Extending a lower bound as orbitals are added: 3 electrons in 4 orbitals of HOCH₂···H···BeH with H1 1.32 Å from C and 1.51 Å from Be

The reacting complex HOCH₂···H···BeH, with H1 1.32 Å from C and 1.51 Å from Be, in a straight line. We keep 3 electrons in 4 localized ROHF/cc-pVDZ orbitals of the doublet, and freeze the other 20. Filled in the mean field: 1 = σ(C–H1–Be). Half filled: 2 = sp(C) − sp(Be). Empty: 3 = σ*(C–H1–Be), 4 = p(Be).

Let a_p and b_p remove an up and a down electron from orbital p, and E_pq = a_p†a_q + b_p†b_q. Then H = Σ h_pq E_pq + ½ Σ (pq|rs) (E_pq E_rs − δ_qr E_ps) is defined by these rounded integrals, with h_pq = h_qp and (pq|rs) = (qp|rs) = (rs|pq). Any others are set to zero. That can drop small repulsion integrals. With that and the rounding, this H is only a model of the active space. Energies are in millihartree.
h11 = −1543, h22 = −959, h33 = −652, h44 = −676, h12 = −67, h13 = 155, h14 = 2, h23 = −77, h34 = −2
(11|11) = 569, (11|22) = 407, (11|33) = 553, (11|44) = 267, (22|22) = 362, (22|33) = 396, (22|44) = 283, (33|33) = 576, (33|44) = 272, (44|44) = 366
(12|12) = 96, (13|13) = 126, (14|14) = 12, (23|23) = 71, (24|24) = 33, (34|34) = 13
(11|12) = 48, (11|13) = −110, (11|23) = 52, (22|12) = 19, (22|13) = −11, (22|23) = 25, (33|12) = 40, (33|13) = −125, (33|23) = 51, (44|12) = −58, (44|13) = −11, (44|23) = −55
(12|13) = 27, (12|23) = 70, (13|23) = 18, (14|24) = −18, (14|34) = 10, (24|34) = −20

We have numbered the empty orbitals roughly in order of falling occupation, from a preliminary diagonalization of the whole active space. We begin with orbitals 1 to 3, dropping every term of H that has another, and then bring back orbital 4. H, E₀, the operators and the sums over orbitals always refer to the orbitals kept so far.

E₀ is the lowest energy of this finite-basis H for 3 electrons with total spin 1/2. ⟨H⟩ is linear in the moments γ_pq = ⟨E_pq⟩ and Γ(pq|rs) = ⟨E_pq E_rs⟩ − δ_qr γ_ps, the spin-free one- and two-electron reduced density matrices (RDMs). As H is real, we can take the state to be real, with γ_pq = γ_qp and Γ(pq|rs) = Γ(rs|pq) = Γ(qp|sr). Minimizing ⟨H⟩ over all values of the moments that meet a chosen set of necessary conditions is a semidefinite program, and gives a lower bound (the variational 2-RDM method, or bootstrap).

Our operators are the excitations E_pq, the triplet excitations M_pq = √6 b_p†a_q, the singlet pairs S_pq = b_q a_p + b_p a_q, the triplet pairs T_pq = √6 a_q a_p, the hole pairs S† and T†, and c_p = √2 a_p and c†. The square roots only clear fractions. Averaging a state over all directions of its spin leaves γ and Γ unchanged, so we always do so, for trial states too. Then γ and Γ determine the averages of our operators' products. Normal ordering gives
⟨E_pq†E_rs⟩ = δ_pr γ_qs + Γ(qp|rs)
⟨S_pq†S_rs⟩ = Γ(pr|qs) + Γ(ps|qr)
⟨T_pq†T_rs⟩ = Γ(pr|qs) − Γ(ps|qr)
For holes, add 2δ_pq w_rs + 2δ_rs w_pq − δ_ps w_rq − δ_rq w_ps to each Γ(pq|rs), where w = δ − γ.

The N-representability conditions that we impose are:
- Sum rules, two for the number of electrons and one for the total spin: Σ γ_pp = 3, Σ_r Γ(pq|rr) = 2γ_pq and Σ Γ(pq|qp) = 0.
- Box bounds: 0 ≤ γ_pp ≤ 2, 0 ≤ Γ(pp|qq) ≤ 4, and any other γ is within ±1 and Γ within ±2.
- ⟨A†A⟩ ≥ 0 for each single operator A above.
- The square O†O has ⟨O†O⟩ ≥ 0 for every real combination O of the operators in a chosen basis, so that their moment matrix ⟨A†B⟩ is positive semidefinite. It has a block for each type of operator, and the constant 1 counts as type E. Complete blocks give the P (S, T), Q (S†, T†) and G (E, M) conditions.

This H is small enough to diagonalize, so we do that first. To make a trial state, we take the main kets of the exact lowest state, and optimize and round their amplitudes. This trial state, which we don't normalize, gives an upper bound. In its kets, pq creates the singlet pair a_p†b_q† + a_q†b_p†, pp creates a_p†b_p†, and a lone p creates a_p†.
ψ = 100|11 2⟩ + 8|23 1⟩ − 7|33 2⟩ + 4|13 2⟩ + 2|22 3⟩
Its energy is U ≈ −2776.206, and its correlation energy, counted from its first ket, is 18.2. The orbitals hold 1.98, 1.00 and 0.02 electrons. By the gap we mean U minus the lower bound, and by a gain or loss a rise or fall of the lower bound. We also solve with complete blocks beforehand, and use that bound and E₀ to judge our progress and decide when to stop.

We start with these operators in the basis:
Complete blocks: S, S†, T, T†
The bound is then −2779.94.

At each step we look for single operators or small groups that would rule out the current minimizer, and shortlist them, mainly by cheap estimates that use ψ. We try each candidate by solving again, and keep the one that raises the bound most per operator. Those that we show or work through are picked afterwards: the winner, and a sample that favours large gains and violations. Choices are made before rounding, and ties or very near ties are broken arbitrarily. Gains, losses and computed bounds follow from the rounded gaps, so a very small gain or loss shows as zero. Moments, matrix entries, weights and other diagnostics are each rounded from unrounded values, so they can disagree in the last digits, or show as zero when small. Numbers are computed in floating point unless they are called proved. Proved bounds are rounded outwards, and the windows between them come from the printed numbers, as do percentages. By the minimizer we mean the optimal moments, taken near their analytic centre if they aren't unique.

The dual solution is a certificate: it writes ⟨H⟩ as the bound plus nonnegative terms, such as weighted squares. A term's slack is its value in ψ, so the slacks add up to the gap and show where the bound, or ψ, falls short. In a tight certificate, an operator's square can therefore have a large weight only if the operator nearly annihilates ψ. A certificate's split into squares isn't unique, so squares that we quote in different places can come from different splits. If a square averages to −v at the minimizer, forcing it up to zero should raise the bound by about kv²/2, where k is its stiffness. A new operator often gains more than that, since it allows other squares too. One extra solve gives the stiffness of every square: 1/k = gᵀ(∇²Φ)⁻¹g, where g is the gradient of that average with respect to the independent moments, and Φ = −μ Σ log det is the interior-point solver's barrier, summed over the blocks and scalar inequalities, at the central path's point with μ = gap/200.

Step 1. The gap is 3.73. We try 5 candidates, and show 3.
Slack in each block or other part of the certificate, leaving out any that rounds to zero: S 1.79, S† 1.82, T 0.06, T† 0.06.
add | lowest eigenvector of the enlarged matrix | eigenvalue −v | eigenvector's square in ψ | k | kv²/2 | gain
M11, M12 | 0.9 M11 + 0.3 M12 | −0.0014 | 0.023 | 6500 | 0.01 | 0.01
M13, M21, M22, M31 | M13 − 0.1 M31 − 0.07 M22 − 0.024 M21 | −0.010 | 0.0078 | 37000 | 1.9 | 1.36
M13, M22, M31 | M13 − 0.1 M31 − 0.07 M22 | −0.0083 | 0.0090 | 25000 | 0.86 | 0.67
We keep M13, M21, M22 and M31. To see why M13 and M31 go together, note that M13|33 2⟩ = −M31|11 2⟩. These kets have amplitudes −7 and 100 in ψ, so they cancel in M13 − 0.07 M31. Its square averages to 0.020 in ψ, against 0.049 for M13 alone. The new certificate has M31 in the square of M13 − 0.08 M31 − 0.07 M22 + …, with weight 215, and its cross terms with M31 supply 107 of the coefficient 126 of Γ(13|13) in ⟨H⟩.

With 4 operators added, the gap is 2.366. We stop here, and accept this gap against the 1.508 that complete blocks would leave. We try removing each operator in turn, and drop T12, T13, T23, T12†, T13† and T23†, which add little. The gap is then 2.382.

The sum-of-squares certificate for the conditions that we chose, rounded to rational numbers and verified in exact arithmetic, proves E₀ ≥ −2778.588.

With the trial state, we have proved −2778.588 ≤ E₀ ≤ −2776.205, a window of 2.383, or 13% of ψ's correlation energy. Our earlier diagonalization gave E₀ ≈ −2776.421, so the lower bound is off by 2.167 and the upper by 0.216.

Now bring back orbital 4, p(Be). That can lower E₀, so the last lower bound need not hold.

As before, we first diagonalize H, solve with complete blocks, and make a trial state:
ψ = 100|11 2⟩ + 8|23 1⟩ − 7|33 2⟩ + 4|13 2⟩ + 2|22 3⟩ − 2|44 1⟩ + |33 1⟩
Its energy is U ≈ −2776.690, and its correlation energy, counted from its first ket, is 18.7. The orbitals hold 1.98, 1.00, 0.02 and 0.00 electrons.

With the basis that we have, the bound is −4021.

No operator in the basis acts on the new orbital yet. So for as long as box bounds account for over 30% of the gap, we try whole classes of operators that do, and keep the class that gains most per operator if it closes at least a fifth of the gap. The gap is 1244.
Terms with most slack, taking at most one from each block: 161(2 − Γ(23|44)) has 322; 160(2 − Γ(12|44)) has 320.
The off-diagonal moments that lower the minimizer's energy most, relative to ψ, are Γ(12|44) = 2 (0.00 in ψ; coefficient −116 in ⟨H⟩, counting every term with this moment), Γ(23|44) = 2 (0.00 in ψ; coefficient −110 in ⟨H⟩), Γ(11|23) = −1.99 (0.00 in ψ; coefficient 104 in ⟨H⟩) and Γ(12|23) = −1.38 (−0.13 in ψ; coefficient 140 in ⟨H⟩).
add | gain
E14, E24, E34 | 192
E14, E24, E34, E41, E42, E43, E44 | 496
E41, E42, E43 | 140
M14, M24, M34 | 569
M14, M24, M34, M41, M42, M43, M44 | 927
M41, M42, M43 | 327
S14, S24, S34, S44 | 683
S14†, S24†, S34†, S44† | 557
T14, T24, T34 | 0
T14†, T24†, T34† | 0
We keep M14, M24 and M34.

The gap is 675.
Terms with most slack: 80(2 − Γ(23|44)) has 161; 44(2 + Γ(14|42)) has 88; 40(2 − Γ(24|34)) has 80.
Off the diagonal, the energy is lowered most by Γ(23|44) = 2 (0.00 in ψ; coefficient −110 in ⟨H⟩), Γ(12|44) = 1.64 (0.00 in ψ; coefficient −116 in ⟨H⟩) and Γ(11|23) = −1.79 (0.00 in ψ; coefficient 104 in ⟨H⟩).
add | gain
E14, E24, E34 | 97
E14, E24, E34, E41, E42, E43, E44 | 385
E41, E42, E43 | 119
M41, M42, M43 | 349
M41, M42, M43, M44 | 358
S14, S24, S34, S44 | 344
S14†, S24†, S34†, S44† | 294
T14, T24, T34 | 160
T14†, T24†, T34† | 74
We keep M41, M42 and M43.

The gap is 326.
Terms with most slack: 44(2 + Γ(14|42)) has 88; 40(2 + Γ(24|43)) has 80; the square of M13 − 0.5 M22 − 0.07 M31 + … with weight 105 has 58.
Off the diagonal, the energy is lowered most by Γ(23|44) = 1.90 (0.00 in ψ; coefficient −110 in ⟨H⟩), Γ(12|44) = 1.59 (0.00 in ψ; coefficient −116 in ⟨H⟩) and Γ(12|23) = −1.05 (−0.13 in ψ; coefficient 140 in ⟨H⟩).
add | gain
E14, E24, E34 | 127
E14, E24, E34, E41, E42, E43, E44 | 137
E41, E42, E43 | 112
M44 | 9
S14, S24, S34, S44 | 59
S14†, S24†, S34†, S44† | 22
T14, T24, T34 | 199
T14†, T24†, T34† | 87
We keep T14, T24 and T34.

In tables, O combines the new operators, and perhaps some already in the basis, so that its square has a negative average at the minimizer.

Steps 1 to 3, showing only what we keep:
step | gap | add | O | ⟨O†O⟩ | in ψ | gain
1 | 127.3 | M12 | M13 − 0.9 M12 | −1.3 | 0.06 | 48.0
2 | 79.3 | S44 | S44 + 0.9 S22 | −1.3 | <0.01 | 30.7
3 | 48.6 | M23 | M23 − 0.8 M24 | −2.7 | 0.02 | 10.7

Step 4. The gap is 37.9. We try 22 candidates, and show 7.
Terms with most slack: the square of M43 + 0.55 M14 + 0.31 M42 + 0.31 M24 + … with weight 28 has 11; the square of S23 + 0.6 S33 − 0.55 S13 + 0.34 S22 + … with weight 83 has 9.
Off the diagonal, the energy is lowered most by Γ(23|44) = 0.32 (0.00 in ψ; coefficient −110 in ⟨H⟩), Γ(12|23) = −0.35 (−0.13 in ψ; coefficient 140 in ⟨H⟩), Γ(12|44) = 0.23 (0.00 in ψ; coefficient −116 in ⟨H⟩) and Γ(12|12) = −0.25 (0.00 in ψ; coefficient 96 in ⟨H⟩).
add | eigenvector | −v | in ψ | k | kv²/2 | gain
E12, E13 | 0.7 E12 − 0.7 E13 | −0.22 | 0.013 | 550 | 13 | 9.3
M11, M33, M44 | 0.5 M43 + 0.5 M34 − 0.4 M33 + 0.4 M11 + … | −6.9 | 0.05 | 0.48 | 11 | 28.6
M33 | 0.7 M33 − 0.6 M34 − 0.2 M43 − 0.09 M24 + … | −4.4 | 0.03 | 0.014 | 0.1 | 4.3
M44 | 0.7 M44 − 0.7 M43 − 0.2 M34 + 0.1 M23 + … | −4.4 | 0.09 | 0.015 | 0.1 | 19.9
T23 | 0.7 T23 − 0.7 T24 + 0.03 T14 + … | −2.8 | 0.01 | 2.0 | 7.8 | 3.7
T12†, T13† | 0.7 T12† + 0.7 T13† | −0.44 | 0.014 | 190 | 18 | 12.2
c3, c4 | 0.7 c3 − 0.7 c4 | −0.76 | 0.011 | 31 | 9.0 | 3.2
We keep M44, which flips the spin in p(Be).

Step 5. The gap is 18.00. We try 23 candidates, and show 11.
(a) The minimizer has Γ(33|34) = −0.34 (0.00 in ψ; coefficient 0 in ⟨H⟩), Γ(33|33) = 0.05, Γ(33|44) = 0.07 and Γ(34|43) = −0.07. For O = S34 + 0.9 S33,
⟨O†O⟩ = [Γ(33|44) + Γ(34|43)] + 1.62Γ(33|33) + 3.6Γ(33|34) = 0.00 + 0.08 − 1.22 = −1.14, against 0.02 in ψ.
Adding S34 would give the enlarged matrix the lowest eigenvalue −0.79, whose eigenvector's square has stiffness 0.10, which suggests a gain of 0.03. It gains 0.68.
(b) The minimizer has Γ(11|22) = 1.26 (1.98 in ψ) and Γ(12|21) = −0.62 (−0.98 in ψ; coefficient 96 in ⟨H⟩). For A = T12† and B = T13†,
⟨A†A⟩ = 6 − 3γ11 − 3γ22 + Γ(11|22) − Γ(12|21) = 0.14
⟨A†B⟩ = −3γ23 + Γ(11|23) − Γ(12|31) = −0.30, ⟨B†B⟩ = 6 − 3γ11 − 3γ33 + Γ(11|33) − Γ(13|31) = 0.11
So O = A + B has ⟨O†O⟩ = −0.35, against 0.029 in ψ.
Adding T12† and T13† would give eigenvalue −0.18 and stiffness 290, so we expect 4.7. They gain 3.84.
Gains from other candidates: E12 and E13 → 2.92; E12, E13 and E14 → 2.92; E14 and E34 → 3.23; M11 → 7.80; M32 → 1.55; M33 → 0.94; S24† → 0.68; T13 → 0.10; T13† and T14† → 0.00.
We keep M11, which flips the spin in σ(C–H1–Be). The new certificate has M11 in the square of M11 + 0.42 M13 + 0.36 M23 − 0.07 M22 + …, with weight 52, and its cross terms with M11 supply 15 of the coefficient 96 of Γ(12|21) in ⟨H⟩.

Step 6. The gap is 10.20. We try 23 candidates.
Terms with most slack: the square of M13 + 0.37 M11 − 0.25 M12 − 0.16 M23 + … with weight 137 has 2.9; the square of S23 + 0.51 S33 + 0.43 S22 + 0.18 S44 + … with weight 98 has 2.2; the square of T23 with weight 65 has 1.3.
As a check, we then solve for each operator not yet in block M, with these gains: M32 → 0.12; M33 → 0.93.
And for each not yet in block S: S14 → 0.36; S24 → 0.13; S34 → 0.35.
And for each not yet in block T: T12 → 0.00; T13 → 0.39; T23 → 0.00.
The same check in block S† gives only gains that round to zero.
The best of these is also the best of our candidates. We keep M33, which flips the spin in σ*(C–H1–Be).

Step 7. The gap is 9.27. We try 23 candidates, and show 8.
Slack by part: single operators 2.0, M 5.0, S 1.8, S† 0.5.
(a) The minimizer has Γ(24|44) = 0.067 (0.00 in ψ; coefficient 0 in ⟨H⟩), Γ(22|44) = 0.00, Γ(24|42) = 0.00 and Γ(44|44) = 0.00. For O = S24 − S44,
⟨O†O⟩ = [Γ(22|44) + Γ(24|42)] + 2Γ(44|44) − 4Γ(24|44) = 0.00 + 0.00 − 0.27 = −0.27, against 0.002 in ψ.
Adding S24 would give eigenvalue −0.16 and stiffness 3.2, so we expect 0.04. It gains 0.07. The new minimizer satisfies this square mainly by moving Γ(24|44) from 0.067 to 0.000.
(b) The minimizer has γ22 = 0.849 (1.00 in ψ), Γ(12|23) = −0.26 (−0.13 in ψ; coefficient 140 in ⟨H⟩), Γ(12|44) = 0.074 (0.00 in ψ; coefficient −116 in ⟨H⟩), γ44 = 0.17, Γ(12|21) = −0.797, Γ(23|32) = 0.01 and Γ(23|44) = 0.04. For O = E12 − 0.4 E44 + 0.3 E32,
⟨O†O⟩ = [γ22 + Γ(12|21)] + 0.16[γ44 + Γ(44|44)] + 0.09[γ22 + Γ(23|32)] − 0.8Γ(12|44) + 0.6Γ(12|23) − 0.24Γ(23|44) = 0.052 + 0.027 + 0.077 − 0.059 − 0.156 − 0.010 = −0.069, against 0.034 in ψ.
Adding E12, E32 and E44 would give eigenvalue −0.056 and stiffness 1200, so we expect 1.9. They gain 3.68.
Gains from other candidates: E12, E13 and E32 → 2.28; E12, E13 and E44 → 2.66; E12 and E32 → 0.77; E14 and E34 → 1.46; M32 → 0.21; T12†, T13† and T23† → 0.44.
We keep E12, E32 and E44. Note that E12|23 1⟩ = −E32|11 2⟩ and E12|13 2⟩ = −E32|11 2⟩. In ψ, |23 1⟩, |13 2⟩ and |11 2⟩ have amplitudes 8, 4 and 100, so they cancel in E12 + 0.12 E32. Its square averages to 0.0038 in ψ, against 0.020 for E12 alone. The new certificate has E32 in the square of E12 − 0.35 E44 + 0.18 E32, with weight 131, and its cross terms with E32 supply 48 of the coefficient 140 of Γ(12|23) in ⟨H⟩.

Step 8. The gap is 5.59. We try 31 candidates.
Terms with most slack: the square of M13 + 0.61 M11 − 0.19 M12 + 0.14 M23 + … with weight 67 has 1.4; the square of S23 + 0.71 S33 + 0.55 S44 + 0.38 S22 + … with weight 78 has 1.1; the square of E12 − 0.35 E44 + 0.18 E32 with weight 131 has 0.9.
Off the diagonal, the energy is lowered most by Γ(13|13) = −0.18 (−0.14 in ψ; coefficient 126 in ⟨H⟩), Γ(12|23) = −0.16 (−0.13 in ψ; coefficient 140 in ⟨H⟩) and Γ(12|12) = −0.04 (0.00 in ψ; coefficient 96 in ⟨H⟩).
As a check, we then solve for each operator not yet in block E, with these gains: the constant → 0.04; E11 → 0.02; E13 → 0.91; E14 → 0.04; E21 → 0.20; E22 → 0.03; E23 → 0.25; E24 → 0.00; E31 → 0.03; E33 → 0.14; E34 → 0.01; E41 → 0.02; E42 → 0.01; E43 → 0.00.
And for each not yet in block M: M32 → 0.02.
And for each not yet in block S: S14 → 0.03; S24 → 0.04; S34 → 0.07.
And for each not yet in block S†: S14† → 0.01; S24† → 0.01; S34† → 0.03; S44† → 0.03.
And for each not yet in block T: T12 → 0.04; T13 → 0.04; T23 → 0.01.
The best of these is also the best of our candidates. We keep E13, which moves an electron from σ*(C–H1–Be) to σ(C–H1–Be). Since E13 takes an electron from the nearly empty σ*(C–H1–Be), it nearly annihilates ψ, and its square averages to only 0.010 there. The new certificate has E13 in the square of E12 − 0.4 E44 − 0.32 E13 + 0.15 E32, with weight 108, and its cross terms with E13 supply −69 of the coefficient −154 of γ23 in ⟨H⟩.

Step 9. The gap is 4.68. We try 28 candidates, and show 8.
add | eigenvector | −v | in ψ | k | kv²/2 | gain
E21, E23 | 0.9 E23 + 0.3 E12 − 0.3 E44 − 0.2 E13 + … | −0.010 | 0.0034 | 9600 | 0.48 | 0.88
E23 | 0.8 E12 − 0.4 E44 − 0.4 E13 + 0.3 E23 + … | −0.0013 | 0.0044 | 35000 | 0.03 | 0.13
E31 | 0.6 E12 − 0.6 E13 − 0.5 E44 − 0.05 E31 + … | −0.0016 | 0.0025 | 41000 | 0.05 | 0.10
E33 | 0.9 E12 − 0.4 E44 − 0.3 E13 + 0.2 E33 + … | −0.0011 | 0.0035 | 100000 | 0.06 | 0.12
S14 | 0.7 S13 − 0.6 S14 + 0.3 S33 + 0.2 S23 + … | −0.013 | 0.0005 | 280 | 0.02 | 0.04
S24 | 0.7 S24 − 0.7 S23 + 0.1 S22 − 0.09 S12 + … | −0.052 | 0.0014 | 14 | 0.02 | 0.03
T13 | 0.8 T13 − 0.4 T24 − 0.4 T14 + 0.1 T34 | −0.036 | 0.012 | 47 | 0.03 | 0.03
T23 | 0.8 T24 + 0.6 T23 + 0.09 T14 + … | −0.070 | 0.0080 | 6.3 | 0.02 | 0.01
We keep E21 and E23. Note that E23|23 1⟩ = −2 E21|11 2⟩ and E23|13 2⟩ = E21|11 2⟩. In ψ, |23 1⟩, |13 2⟩ and |11 2⟩ have amplitudes 8, 4 and 100, so they cancel in E23 + 0.12 E21. Its square averages to 0.0032 in ψ, against 0.019 for E23 alone. The new certificate has E21 in the square of E12 + 0.68 E23 − 0.44 E44 + 0.1 E21 + …, with weight 141, and its cross terms with E21 supply 28 of the coefficient 96 of Γ(12|12) in ⟨H⟩.

Step 10. The gap is 3.80. We try 23 candidates, and show 10.
Slack by part: single operators 0.37, E 0.75, M 1.59, S 0.92, S† 0.16, T 0.01.
Terms with most slack: the square of M13 + 0.34 M11 − 0.12 M44 − 0.11 M12 + … with weight 112 has 0.9; the square of E12 + 0.68 E23 − 0.44 E44 + 0.13 E32 + … with weight 141 has 0.8; the square of S33 + 0.95 S23 + 0.92 S44 + 0.68 S22 + … with weight 35 has 0.6.
(a) The minimizer has Γ(24|44) = −0.0070 (0.000 in ψ; coefficient 0 in ⟨H⟩), Γ(22|44) = 0.000, Γ(24|42) = 0.000 and Γ(44|44) = 0.003. For O = S24 + 0.8 S44,
⟨O†O⟩ = [Γ(22|44) + Γ(24|42)] + 1.28Γ(44|44) + 3.2Γ(24|44) = 0.0000 + 0.0038 − 0.0224 = −0.0186, against 0.0010 in ψ.
Adding S24 would give eigenvalue −0.018 and stiffness 13, so we expect less than 0.01. It gains 0.01. The new minimizer satisfies this square mainly by moving Γ(24|44) from −0.0070 to −0.0001.
(b) The minimizer has Γ(23|42) = 0.018 (0.000 in ψ; coefficient 0 in ⟨H⟩). For A = E23, B = E24 and C = E21,
⟨A†A⟩ = γ33 + Γ(23|32) = 0.021
⟨A†B⟩ = γ34 + Γ(23|42) = 0.022, ⟨B†B⟩ = γ44 + Γ(24|42) = 0.015
⟨A†C⟩ = γ13 + Γ(12|23) = −0.14, ⟨B†C⟩ = γ14 + Γ(12|24) = 0.00, ⟨C†C⟩ = γ11 + Γ(12|21) = 1.00
So O = A − 0.8B + 0.1C has ⟨O†O⟩ = −0.023, against 0.0044 in ψ.
Adding E24 would give eigenvalue −0.016 and stiffness 12, so we expect less than 0.01. It gains 0.00. The new minimizer satisfies this square mainly by moving Γ(23|42) from 0.018 to −0.005.
(c) The minimizer has Γ(23|24) = 0.020 (0.000 in ψ; coefficient 0 in ⟨H⟩), Γ(22|22) = 0.000, Γ(33|44) = 0.01 and Γ(34|43) = −0.01. For O = S22 − S34,
⟨O†O⟩ = 2Γ(22|22) + [Γ(33|44) + Γ(34|43)] − 4Γ(23|24) = 0.000 + 0.000 − 0.080 = −0.080, against 0.0016 in ψ.
Adding S34 would give eigenvalue −0.041 and stiffness 5.4, so we expect less than 0.01. It gains 0.02. The new minimizer satisfies this square mainly by moving Γ(23|24) from 0.020 to 0.000.
Gains from other candidates: E31 → 0.21; M32 → 0.20; S14 → 0.01; S14† → 0.00; S44† → 0.02; T13 → 0.01; T23 → 0.00.
We keep E31, which moves an electron from σ(C–H1–Be) to σ*(C–H1–Be). Note that E13|33 2⟩ = E31|11 2⟩. These kets have amplitudes −7 and 100 in ψ, so they cancel in E13 + 0.07 E31. Its square averages to 0.00049 in ψ, against 0.010 for E13 alone. The new certificate has E31 in the square of E12 + 0.65 E13 + 0.3 E23 + 0.08 E31 + …, with weight 40.

With 22 operators added, the gap is 3.59. We stop here, and accept this gap against the 1.991 that complete blocks would leave. We try removing each operator in turn, and drop M24, M42 and S13†, which add little. The gap is then 3.60.

The sum-of-squares certificate for the conditions that we chose, rounded to rational numbers and verified in exact arithmetic, proves E₀ ≥ −2780.29. These are some of its main squares:
weight | operator | slack
183 | M13 − 0.15 M12 + 0.13 M11 − 0.08 M31 + … | 0.73
149 | E12 + 0.7 E23 − 0.42 E44 + 0.13 E32 + … | 0.81
120 | S44 − 0.09 S23 − 0.08 S12 + 0.07 S22 + … | 0.35
45 | S23 + 0.95 S33 + 0.36 S22 + 0.17 S12 + … | 0.33
29 | S11† + 0.55 S12† + 0.54 S22† + 0.13 S23† + … | 0.11
Note that M13|33 2⟩ = −M31|11 2⟩. These kets have amplitudes −7 and 100 in ψ, so they cancel in M13 − 0.07 M31. Its square averages to 0.020 in ψ, against 0.049 for M13 alone.

With the trial state, we have proved −2780.29 ≤ E₀ ≤ −2776.68, a window of 3.61, or 19% of ψ's correlation energy. Our earlier diagonalization gave E₀ ≈ −2776.92, so the lower bound is off by 3.37 and the upper by 0.24.

Here is a summary, with the gaps that complete blocks would leave, alone and with the T1 and T2 conditions (⟨O†O + OO†⟩ ≥ 0 for every cubic O):
orbitals | operators kept | gap | with P, Q and G | with T1 and T2 too
3 | 16 | 2.382 | 1.508 | 0.216
4 | 35 | 3.60 | 1.991 | 0.250